Three different atoms in a one-dimensional trap

Atoms A, B and C of masses 3, 4 and 1 move on a continuous line, each in a harmonic trap with ħ = ω = 1. Pairs repel by gδ(x − x′), with g(AB) = 5, g(AC) = 0.5 and g(BC) = 2. E is the lowest level of even parity of the internal motion, without the centre of mass's ½.

Bounds are rounded outwards (lower ones down, upper ones up). Gaps come from the printed numbers.

In mass-scaled coordinates this is a plane oscillator, where a pair of reduced mass μ makes a δ line of strength γ = g√μ: 5√(12/7) = 6.5465 for AB, 0.5√(3/4) = 0.43301 for AC and 2√(4/5) = 1.7889 for BC. Each ordering fills a wedge of angle φ, with cos²φ = (12/7) × (3/4)/3² = 1/7 (67.792°) for BAC, cos²φ = (12/7) × (4/5)/4² = 3/35 (72.976°) for ABC and cos²φ = (3/4) × (4/5)/1² = 3/5 (39.232°) for ACB. Free levels are 1, 3, 3, 3, 5, 5, 5, 5, …, and hard cores on all three pairs give 1 + 180°/72.976° in ABC, so 1 ≤ E ≤ 3.467.

In the free state with (0, 0) quanta along and across AB, √π V = 6.5465 + 0.43301 + 1.7889 ≈ 8.768, so first order estimates 1 + 8.768/√π = 5.947, beyond even the hard-core value.

Weinstein weakens each line by letting it act on only n Hermite modes. With G their free resolvent, each negative eigenvalue of 1/γ + G(ε) is a level lifted above ε. Take ε = 2.22 and the mode exp(−x²/2), which leaves 1.72 for the motion across. On one line G = Γ(−0.61)/2Γ(−0.11) = 0.1906. Between lines √π G = Σⱼ C(2j, j) 4⁻ʲ cos²ʲφ/(2j + 1 − ε):
AB and AC: −1/1.22 + (1/14)/0.78 + (3/392)/2.78 + (5/5488)/4.78 + 0.000114/6.78 + …, so the whole series gives G = −0.4091
AB and BC: −1/1.22 + (3/70)/0.78 + (27/9800)/2.78 + 0.000197/4.78 + 1.48×10⁻⁵/6.78 + …, so G = −0.4309
AC and BC: −1/1.22 + (3/10)/0.78 + (27/200)/2.78 + (27/400)/4.78 + (567/16000)/6.78 + …, so G = −0.2048.
On AB, AC and BC, 1/γ + G = [[0.1528 + 0.1906, −0.4091, −0.4309], [−0.4091, 2.3094 + 0.1906, −0.2048], [−0.4309, −0.2048, 0.5590 + 0.1906]], with eigenvalues −0.012, 1.02 and 2.58. Of one free level under 2.22, none can stay, so E ≥ 2.22. At 2.27, [[0.389, −0.387, −0.411], [−0.387, 2.545, −0.171], [−0.411, −0.171, 0.795]] lifts zero of one, too few.

Rayleigh–Ritz with polynomials in each wedge's polar coordinates gives upper bounds. Gaps are relative to the shift from 1, about 1.54.
n | trial functions | lower | upper | gap | time
1 | 7 | 2.22 | 2.61 | 25% | 0.13 s
2 | 19 | 2.504 | 2.537 | 2.1% | 0.14 s
4 | 61 | 2.5299 | 2.5355 | 0.36% | 0.18 s
8 | 127 | 2.5340 | 2.5355 | 0.097% | 0.24 s
16 | 271 | 2.53501 | 2.53542 | 0.027% | 0.51 s
32 | 433 | 2.53529 | 2.53542 | 0.0084% | 1.3 s
So 2.53529 ≤ E ≤ 2.53542. Eight modes give 1.693 without AB (whose trial ⟨V⟩ is 0.139), 2.316 without AC (whose trial ⟨V⟩ is 0.176) and 2.017 without BC (whose trial ⟨V⟩ is 0.227).

The same methods enclose the other low levels of this symmetry.
level | free | bounds (lower at n = 8) | all cores hard
second | 3 | [3.202506, 3.202538] | 1 + 180°/67.792° ≈ 3.655 in BAC
third | 3 | [4.098413, 4.098503] | 3 + 180°/72.976° ≈ 5.467 in ABC
fourth | 3 | [4.4259, 4.4299] | 1 + 180°/39.232° ≈ 5.588 in ACB
fifth | 5 | [5.177454, 5.177526] | 3 + 180°/67.792° ≈ 5.655 in BAC
sixth | 5 | [5.447133, 5.447139] | 1 + 360°/72.976° ≈ 5.933 in ABC

Scaling all couplings:
g(AB), g(AC), g(BC) | lower at n = 16 | upper
0.5, 0.05, 0.2 | 1.404707 | 1.404727
2.5, 0.25, 1 | 2.15327 | 2.15356
10, 1, 4 | 2.89270 | 2.89304
50, 5, 20 | 3.406409 | 3.406470